A Jastrow factor for the transverse-field Ising model on a graph of seven sites and nine bonds

Each site has a spin ½ with Pauli matrices X, Y, Z, and a string is a product of these. Enclose the lowest eigenvalue E₀ of
  (a) H = −2Z₁Z₂ − 2Z₁Z₃ − 2Z₂Z₃ − 2Z₂Z₄ − 4Z₃Z₅ − 2Z₄Z₆ − 2Z₄Z₇ − 4Z₅Z₇ − 2Z₆Z₇ − X₁ − 3X₂ − 5X₃ − 3X₄ − 5X₅ − X₆ − 5X₇
  (b) H = −Z₁Z₂ − 2Z₁Z₃ − Z₂Z₃ − 2Z₂Z₄ − Z₃Z₅ − 2Z₄Z₆ − Z₄Z₇ − 2Z₅Z₇ − 2Z₆Z₇ − 5X₁ − X₂ − 4X₃ − 5X₄ − 4X₅ − X₆ − X₇

Bounds are rounded outwards (lower ones down, upper ones up). Percentages come from the rounded numbers as printed.

(a) Call a bond broken if its ZZ term is positive, and let ψ be the product of a factor x for each broken bond. No off-diagonal element of H is positive, so the least value of Hψ/ψ is a lower bound (Barta). Flipping a spin multiplies ψ by x for each of its bonds that breaks, and by 1/x for each that heals. Divide the size of each ZZ coupling into shares for its first and second site. Then Hψ/ψ is a sum over sites of a field term, the coefficient of X times those factors, and a bond term, the shares of the broken bonds minus those of the others. Each site can be minimized separately. Take
bond | x | shares of its two sites
1–2 | 3/5 | 1/2, 3/2
1–3 | 3/4 | 1/2, 3/2
2–3 | 7/8 | 1/2, 3/2
2–4 | 4/5 | 1, 1
3–5 | 2/3 | 7/4, 9/4
4–6 | 3/5 | 3/2, 1/2
4–7 | 7/8 | 1/2, 3/2
5–7 | 2/3 | 9/4, 7/4
6–7 | 3/4 | 1/2, 3/2
Each line names a site's bonds, and gives its field term plus its bond term for every pattern, in binary order with 1 for broken (00, 01, 10, 11 for two bonds):
  sites 1 (1–2, 1–3) and 6 (4–6, 6–7), x = (3/5, 3/4), shares (1/2, 1/2): −9/20 − 1, −4/5, −5/4, −20/9 + 1; least −29/20
  site 2 (1–2, 2–3, 2–4), x = (3/5, 7/8, 4/5), shares (3/2, 1/2, 1): −63/50 − 3, −63/32 − 1, −288/175 − 2, −18/7, −7/2, −175/32 + 2, −32/7 + 1, −50/7 + 3; least −213/50
  site 3 (1–3, 2–3, 3–5), x = (3/4, 7/8, 2/3), shares (3/2, 3/2, 7/4): −35/16 − 19/4, −315/64 − 5/4, −20/7 − 7/4, −45/7 + 7/4, −35/9 − 7/4, −35/4 + 7/4, −320/63 + 5/4, −80/7 + 19/4; least −7
  site 4 (2–4, 4–6, 4–7), x = (4/5, 3/5, 7/8), shares (1, 3/2, 1/2): −63/50 − 3, −288/175 − 2, −7/2, −32/7 + 1, −63/32 − 1, −18/7, −175/32 + 2, −50/7 + 3; least −213/50
  site 5 (3–5, 5–7), x = (2/3, 2/3), shares (9/4, 9/4): −20/9 − 9/2, −5, −5, −45/4 + 9/2; least −27/4
  site 7 (4–7, 5–7, 6–7), x = (7/8, 2/3, 3/4), shares (3/2, 7/4, 3/2): −35/16 − 19/4, −35/9 − 7/4, −315/64 − 5/4, −35/4 + 7/4, −20/7 − 7/4, −320/63 + 5/4, −45/7 + 7/4, −80/7 + 19/4; least −7
So E₀ ≥ −29/20 − 213/50 − 7 − 213/50 − 27/4 − 29/20 − 7 = −32.17.

For an upper bound, take these blocks side by side (unnormalized, with Z = 1 on ↑):
  7|↑↑⟩ + 2|↑↓⟩ + |↓↑⟩ on sites 1 and 2, with ⟨X₁⟩ = 7/27, ⟨Z₁⟩ = 26/27, ⟨X₂⟩ = 14/27, ⟨Z₂⟩ = 23/27, ⟨Z₁Z₂⟩ = 22/27
  6|↑↑⟩ + 2|↑↓⟩ + 2|↓↑⟩ + |↓↓⟩ on sites 3 and 5, with ⟨X₃⟩ = ⟨X₅⟩ = 28/45, ⟨Z₃⟩ = ⟨Z₅⟩ = 7/9, ⟨Z₃Z₅⟩ = 29/45
  7|↑↑⟩ + |↑↓⟩ + 2|↓↑⟩ on sites 4 and 6, with ⟨X₄⟩ = 14/27, ⟨Z₄⟩ = 23/27, ⟨X₆⟩ = 7/27, ⟨Z₆⟩ = 26/27, ⟨Z₄Z₆⟩ = 22/27
  3|↑⟩ + |↓⟩ on site 7, with ⟨X₇⟩ = 3/5, ⟨Z₇⟩ = 4/5
A term's mean is the product of its parts' means in the blocks. This gives ⟨H⟩ = −2·(22/27) − 2·(26/27)·(7/9) − 2·(23/27)·(7/9) − 2·(23/27)·(23/27) − 4·(29/45) − 2·(22/27) − 2·(23/27)·(4/5) − 4·(7/9)·(4/5) − 2·(26/27)·(4/5) − 7/27 − 3·(14/27) − 5·(28/45) − 3·(14/27) − 5·(28/45) − 7/27 − 5·(3/5) ≤ −28.3558.

Hence −32.17 ≤ E₀ ≤ −28.3558, a gap of 13% of the trial energy's depth below the spectrum's mean (at 0). Numerically (uncertified) E₀ ≈ −28.8550, so the lower bound has 87% of the slack.

(b) Take
bond | x | shares of its two sites
1–2 | 4/5 | 1, 0
1–3 | 4/5 | 5/4, 3/4
2–3 | 6/7 | 1/4, 3/4
2–4 | 2/3 | 1/4, 7/4
3–5 | 7/8 | 1/2, 1/2
4–6 | 3/4 | 7/4, 1/4
4–7 | 7/8 | 1, 0
5–7 | 2/3 | 7/4, 1/4
6–7 | 1/2 | 3/4, 5/4
The site terms are
  site 1 (1–2, 1–3), x = (4/5, 4/5), shares (1, 5/4): −16/5 − 9/4, −5 + 1/4, −5 − 1/4, −125/16 + 9/4; least −89/16
  site 2 (1–2, 2–3, 2–4), x = (4/5, 6/7, 2/3), shares (0, 1/4, 1/4): −16/35 − 1/2, −36/35, −28/45, −7/5 + 1/2, −5/7 − 1/2, −45/28, −35/36, −35/16 + 1/2; least −27/16
  site 3 (1–3, 2–3, 3–5), x = (4/5, 6/7, 7/8), shares (3/4, 3/4, 1/2): −12/5 − 2, −768/245 − 1, −49/15 − 1/2, −64/15 + 1/2, −15/4 − 1/2, −240/49 + 1/2, −245/48 + 1, −20/3 + 2; least −14/3
  site 4 (2–4, 4–6, 4–7), x = (2/3, 3/4, 7/8), shares (7/4, 7/4, 1): −35/16 − 9/2, −20/7 − 5/2, −35/9 − 1, −320/63 + 1, −315/64 − 1, −45/7 + 1, −35/4 + 5/2, −80/7 + 9/2; least −97/14
  site 5 (3–5, 5–7), x = (7/8, 2/3), shares (1/2, 7/4): −7/3 − 9/4, −21/4 + 5/4, −64/21 − 5/4, −48/7 + 9/4; least −129/28
  site 6 (4–6, 6–7), x = (3/4, 1/2), shares (1/4, 3/4): −3/8 − 1, −3/2 + 1/2, −2/3 − 1/2, −8/3 + 1; least −5/3
  site 7 (4–7, 5–7, 6–7), x = (7/8, 2/3, 1/2), shares (0, 1/4, 5/4): −7/24 − 3/2, −7/6 + 1, −21/32 − 1, −21/8 + 3/2, −8/21 − 3/2, −32/21 + 1, −6/7 − 1, −24/7 + 3/2; least −27/14
So E₀ ≥ −89/16 − 27/16 − 14/3 − 97/14 − 129/28 − 5/3 − 27/14 = −568/21 ≥ −27.0477.

For an upper bound, take these blocks side by side:
  6|↑↑⟩ + 3|↑↓⟩ + 4|↓↑⟩ + 3|↓↓⟩ on sites 1 and 3, with ⟨X₁⟩ = 33/35, ⟨Z₁⟩ = ⟨Z₁Z₃⟩ = 2/7, ⟨X₃⟩ = 6/7, ⟨Z₃⟩ = 17/35
  5|↑↑⟩ + 2|↑↓⟩ + |↓↑⟩ + |↓↓⟩ on sites 2 and 4, with ⟨X₂⟩ = 14/31, ⟨Z₂⟩ = 27/31, ⟨X₄⟩ = 22/31, ⟨Z₄⟩ = ⟨Z₂Z₄⟩ = 21/31
  7|↑↑⟩ + |↑↓⟩ + 4|↓↑⟩ + |↓↓⟩ on sites 5 and 7, with ⟨X₅⟩ = 58/67, ⟨Z₅⟩ = ⟨Z₅Z₇⟩ = 33/67, ⟨X₇⟩ = 22/67, ⟨Z₇⟩ = 63/67
  5|↑⟩ + |↓⟩ on site 6, with ⟨X₆⟩ = 5/13, ⟨Z₆⟩ = 12/13
This gives ⟨H⟩ = −(2/7)·(27/31) − 2·(2/7) − (27/31)·(17/35) − 2·(21/31) − (17/35)·(33/67) − 2·(21/31)·(12/13) − (21/31)·(63/67) − 2·(33/67) − 2·(12/13)·(63/67) − 5·(33/35) − 14/31 − 4·(6/7) − 5·(22/31) − 4·(58/67) − 5/13 − 22/67 ≤ −23.7645.

Hence −27.0477 ≤ E₀ ≤ −23.7645, a gap of 14% of the trial energy's depth below the spectrum's mean (at 0). Numerically E₀ ≈ −24.1380, so the lower bound has 89% of the slack.